Positive operators on two qubits: is (A + B)² ≥ A²?

X, Y, Z are Pauli matrices, and a string is a product of them. Show that A and B are nonnegative, and decide whether (A + B)² ≥ A², as it would be for numbers.
  (a) A = 4 + X₂ − 2X₁X₂; B = 4 − 2Z₁ − 3X₁Z₂
  (b) A = 5 + 2X₂ − 3X₁X₂; B = 4 + 3Z₁ − 2X₁Z₂
  (c) A = 7 + 4X₂ + 3X₁X₂; B = 2 − Z₁ − X₁Z₂
  (d) A = 7 − 4X₂ − 3X₁X₂; B = 4 + 2Z₁ − 3X₁Z₂

Bounds are rounded outwards (lower ones down, upper ones up).

(a) A sum Σ aP of mutually anticommuting strings squares to Σ a², so it is at least −√(Σ a²). Splitting the terms into such groups,
  X₂ − 2X₁X₂ ≥ −3 (term by term)
and A ≥ 1. Likewise
  −2Z₁ − 3X₁Z₂ ≥ −√(4 + 9) = −√13
and B ≥ 4 − √13 ≥ 0.39. If A and B commuted, that would settle it. But AB − BA = 6iX₁Y₂ − 8iY₁X₂ − 12iY₂.

Anticommuting pairs drop out of the symmetric product: AB + BA = 32 − 4Z₁X₂ + 8X₂ − 16X₁X₂ − 16Z₁ − 24X₁Z₂, and B² = 29 − 16Z₁ − 24X₁Z₂. The question is whether M = (A + B)² − A² = AB + BA + B² = 61 + 4H is nonnegative, where H = −Z₁X₂ + 2X₂ − 4X₁X₂ − 8Z₁ − 12X₁Z₂.

Take the state (unnormalized, with Z = 1 on ↑):
  2|↑↑⟩ − 7|↑↓⟩ − |↓↑⟩ + 4|↓↓⟩ on sites 1 and 2, with ⟨Z₁⟩ = 18/35, ⟨X₂⟩ = −18/35, ⟨X₁X₂⟩ = 3/7, ⟨X₁Z₂⟩ = 26/35, ⟨Z₁X₂⟩ = −2/7
This gives ⟨H⟩ = 2/7 + 2·(−18/35) − 4·(3/7) − 8·(18/35) − 12·(26/35) = −542/35 ≤ −15.4857. Then ⟨M⟩ = 61 + 4·(−542/35) = −33/35 ≤ −0.9428, so the inequality is false. M's least eigenvalue (uncertified) is about −1.082.

(b) Grouping the terms,
  2X₂ − 3X₁X₂ ≥ −5 (term by term)
and A ≥ 0. Likewise
  3Z₁ − 2X₁Z₂ ≥ −√(9 + 4) = −√13
and B ≥ 4 − √13 ≥ 0.39. But AB − BA = 8iX₁Y₂ + 18iY₁X₂ − 12iY₂.

Now AB + BA = 40 + 12Z₁X₂ + 16X₂ − 24X₁X₂ + 30Z₁ − 20X₁Z₂, and B² = 29 + 24Z₁ − 16X₁Z₂. The question is whether M = AB + BA + B² = 69 + 2H is nonnegative, where H = 6Z₁X₂ + 8X₂ − 12X₁X₂ + 27Z₁ − 18X₁Z₂.

Take the state:
  |↑↑⟩ − 2|↑↓⟩ − 2|↓↑⟩ + 5|↓↓⟩ on sites 1 and 2, with ⟨Z₁⟩ = ⟨X₂⟩ = −12/17, ⟨X₁X₂⟩ = 9/17, ⟨X₁Z₂⟩ = ⟨Z₁X₂⟩ = 8/17
This gives ⟨H⟩ = 6·(8/17) + 8·(−12/17) − 12·(9/17) + 27·(−12/17) − 18·(8/17) = −624/17 ≤ −36.7058. Then ⟨M⟩ = 69 + 2·(−624/17) = −75/17 ≤ −4.4117, so the inequality is false. M's least eigenvalue is about −4.548.

(c) Grouping the terms,
  4X₂ + 3X₁X₂ ≥ −7 (term by term)
and A ≥ 0. Likewise
  −Z₁ − X₁Z₂ ≥ −√(1 + 1) = −√2
and B ≥ 2 − √2 ≥ 0.58. But AB − BA = 8iX₁Y₂ + 6iY₁X₂ + 6iY₂.

Now AB + BA = 28 − 8Z₁X₂ + 16X₂ + 12X₁X₂ − 14Z₁ − 14X₁Z₂, and B² = 6 − 4Z₁ − 4X₁Z₂. The question is whether M = AB + BA + B² = 34 + 2H is nonnegative, where H = −4Z₁X₂ + 8X₂ + 6X₁X₂ − 9Z₁ − 9X₁Z₂.

Take these blocks side by side:
  5|↑⟩ + 3|↓⟩ on site 1, with ⟨X₁⟩ = 15/17, ⟨Z₁⟩ = 8/17
  2|↑⟩ − |↓⟩ on site 2, with ⟨X₂⟩ = −4/5, ⟨Z₂⟩ = 3/5
A term's mean is the product of its parts' means in the blocks. This gives ⟨H⟩ = −4·(8/17)·(−4/5) + 8·(−4/5) + 6·(15/17)·(−4/5) − 9·(8/17) − 9·(15/17)·(3/5) = −1541/85 ≤ −18.1294. Then ⟨M⟩ = 34 + 2·(−1541/85) = −192/85 ≤ −2.2588, so the inequality is false. M's least eigenvalue is about −2.285.

(d) Grouping the terms,
  −4X₂ − 3X₁X₂ ≥ −7 (term by term)
and A ≥ 0. Likewise
  2Z₁ − 3X₁Z₂ ≥ −√(4 + 9) = −√13
and B ≥ 4 − √13 ≥ 0.39. But AB − BA = −24iX₁Y₂ + 12iY₁X₂ − 18iY₂.

Now AB + BA = 56 − 16Z₁X₂ − 32X₂ − 24X₁X₂ + 28Z₁ − 42X₁Z₂, and B² = 29 + 16Z₁ − 24X₁Z₂. The question is whether M = AB + BA + B² = 85 + 2H is nonnegative, where H = −8Z₁X₂ − 16X₂ − 12X₁X₂ + 22Z₁ − 33X₁Z₂.

Take these blocks side by side:
  3|↑⟩ + 5|↓⟩ on site 1, with ⟨X₁⟩ = 15/17, ⟨Z₁⟩ = −8/17
  3|↑⟩ + |↓⟩ on site 2, with ⟨X₂⟩ = 3/5, ⟨Z₂⟩ = 4/5
This gives ⟨H⟩ = −8·(−8/17)·(3/5) − 16·(3/5) − 12·(15/17)·(3/5) + 22·(−8/17) − 33·(15/17)·(4/5) = −4024/85 ≤ −47.3411. Then ⟨M⟩ = 85 + 2·(−4024/85) = −823/85 ≤ −9.6823, so the inequality is false. M's least eigenvalue is about −9.783.